The ground-state spin of spins 1/2 and 3/2 on a polyhedron of 12 triangles and 6 quadrilaterals

Sites 1, 3, 5, 6, 7, 9, 11, 13 have spin s = 3/2; sites 2, 4, 8, 10, 12, 14 have spin s = 1/2. H = Σ J Sᵢ·Sⱼ over 30 bonds:
J = 3 on 1–12, 2–3, 4–5, 7–8, 9–10, 13–14
J = 2 on 2–4, 2–12, 4–10, 8–10, 8–14, 12–14
J = 1 on 1–6, 3–6, 5–6, 6–7, 6–9, 6–13
J = −1 on 1–2, 2–11, 3–4, 4–11, 5–10, 7–14, 8–9, 8–11, 10–11, 11–12, 11–14, 12–13
Without diagonalizing, which total spin from 0 to 15 has the least energy E(S)? M is the total Sᶻ.

Bounds are rounded outwards (lower ones down, upper ones up). Differences and the percentage come from the printed bounds.

Lieb–Mattis fails on the loop 2–4–11–2, with its 1 antiferromagnetic bond. A best collinear state turns 2, 4, 6, 8, 10, 11, 12, 14 down and frustrates 12 bonds, for an energy −39 + 2×7.5 = −24 and |M| = 3. A matrix-product state certifies E(3) ≤ −36.805. Any sector with a lower bound above that is out.

Split H − 9.6M into solvable pieces, whose minima add up to a lower bound. S(A) sums the spins on the sites A, and a ⊗ b → c gives the sizes of two spins and of their sum. M′ is a piece's own M:
  −S₁·S₂ is least at 3/2 ⊗ 1/2 → 2: −0.75; likewise S₃·S₄, S₅·S₁₀, S₇·S₁₄, S₈·S₉ and S₁₂·S₁₃
  3 S₁·S₁₂ − 6M′ is least at 3/2 ⊗ 1/2 → 1: 3×(−1.25) − 6×1 = −9.75; likewise S₂·S₃, S₄·S₅, S₇·S₈, S₉·S₁₀ and S₁₃·S₁₄
  1.8 S₂·S₄ − 1.8M′ is least at 1/2 ⊗ 1/2 → 0: 1.8×(−0.75) − 1.8×0 = −1.35; likewise S₂·S₁₂, S₄·S₁₀, S₈·S₁₀, S₈·S₁₄ and S₁₂·S₁₄
  −S₂·S₁₁ is least at 1/2 ⊗ 3/2 → 2: −0.75; likewise S₄·S₁₁, S₈·S₁₁, S₁₀·S₁₁, S₁₁·S₁₂ and S₁₁·S₁₄
  0.1 S₂·S(4,12) is least at 1/2 ⊗ 1 → 1/2: 0.1×(−1) = −0.1; likewise S₄·S(2,10), S₈·S(10,14), S₁₀·S(4,8), S₁₂·S(2,14) and S₁₄·S(8,12)
  0.35 S₆·S(1,3) − 1.2M′ is least at 3/2 ⊗ 3 → 5/2: 0.35×(−3.5) − 1.2×(5/2) = −4.225; likewise S₆·S(1,13), S₆·S(3,5), S₆·S(5,9), S₆·S(7,9) and S₆·S(7,13)
  0.1 S₆·S(1,3,9) − 0.4M′ is least at 3/2 ⊗ 9/2 → 3: 0.1×(−8.25) − 0.4×3 = −2.025; likewise S₆·S(1,5,13), S₆·S(1,7,9), S₆·S(3,5,7), S₆·S(3,7,13) and S₆·S(5,9,13)
Bonds in several pieces get their full J: 2×0.35 + 3×0.1 = 1 on 1–6; 1.8 + 2×0.1 = 2 on 2–4 (and bonds equivalent by symmetry). The pieces' fields total 6 + 2×1.2 + 3×0.4 = 9.6 on 1, 3, 5, 7, 9, 13; 6 + 2×1.8 = 9.6 on 2, 4, 8, 10, 12, 14; 6×1.2 + 6×0.4 = 9.6 on 6; 0 on 11. The field missing on single spins costs at most 9.6×(3/2) = 14.4. The sum is −6×0.75 − 6×9.75 − 6×1.35 − 6×0.75 − 6×0.1 − 6×4.225 − 6×2.025 − 14.4 = −128.1, so at M = S, E(S) ≥ −128.1 + 9.6S. That reaches −36.805 at S ≈ 9.51, and excludes S ≥ 10.

A moment bound minimizes ⟨H⟩ requiring only ⟨O†O⟩ ≥ 0 for spin polynomials O of a given degree, and that S² acts as S(S+1) in the moments used. Optimality adds two facts about a sector's lowest state: ⟨[H, Sᵢ·Sⱼ×Sₖ]⟩ = 0, and ⟨[O, [H, O]]⟩ ≥ 0 for O = Σ c Sᵢ·Sⱼ. Certified bounds on E(S) (costs are for S = 3), with a dash where one wasn't run:
S | multiplets | degree 1 (17 moments, <0.1 s) ≥ | degree 2 (638, 2 s) ≥ | + optimality (638, 3 s) ≥ | trial ≤
0 | 19,325 | −57.692 | −35.088 | – | –
1 | 53,657 | −58.247 | −36.045 | – | –
2 | 76,545 | −58.030 | −36.762 | −36.687 | −36.398
3 | 84,693 | −57.601 | −37.144 | −37.047 | −36.805
4 | 79,261 | −57.024 | −36.672 | −36.532 | −36.136
5 | 64,713 | −56.297 | −35.975 | – | –
6 | 46,657 | −55.413 | −35.089 | – | –
7 | 29,797 | −54.365 | −33.723 | – | –
8 | 16,809 | −53.073 | −31.053 | – | –
9 | 8309 | −51.110 | −27.190 | – | –
The spins not listed are already excluded.

Degree 1 removes none; degree 2 removes S = 0, 1, 2 and 4 to 9. E(3) is enclosed to 0.242 (0.66% of 36.805). So the ground state has S = 3, as the collinear state suggests. The lowest level of another spin lies between −36.687 + 36.805 = 0.118 and −36.398 + 37.047 = 0.649 higher. In H − hM, no higher spin crosses before h = −36.532 + 36.805 = 0.273.

Uncertified mean ⟨Sᶻᵢ⟩ at M = S = 3 in the last relaxation (trial state in brackets): 1.06 (1.06) on {1,3,5,7,9,13}, −0.18 (−0.19) on {2,4,8,10,12,14}, −1.12 (−1.12) on {6}, −1.12 (−1.12) on {11}. Over all sites they add up to M, apart from rounding.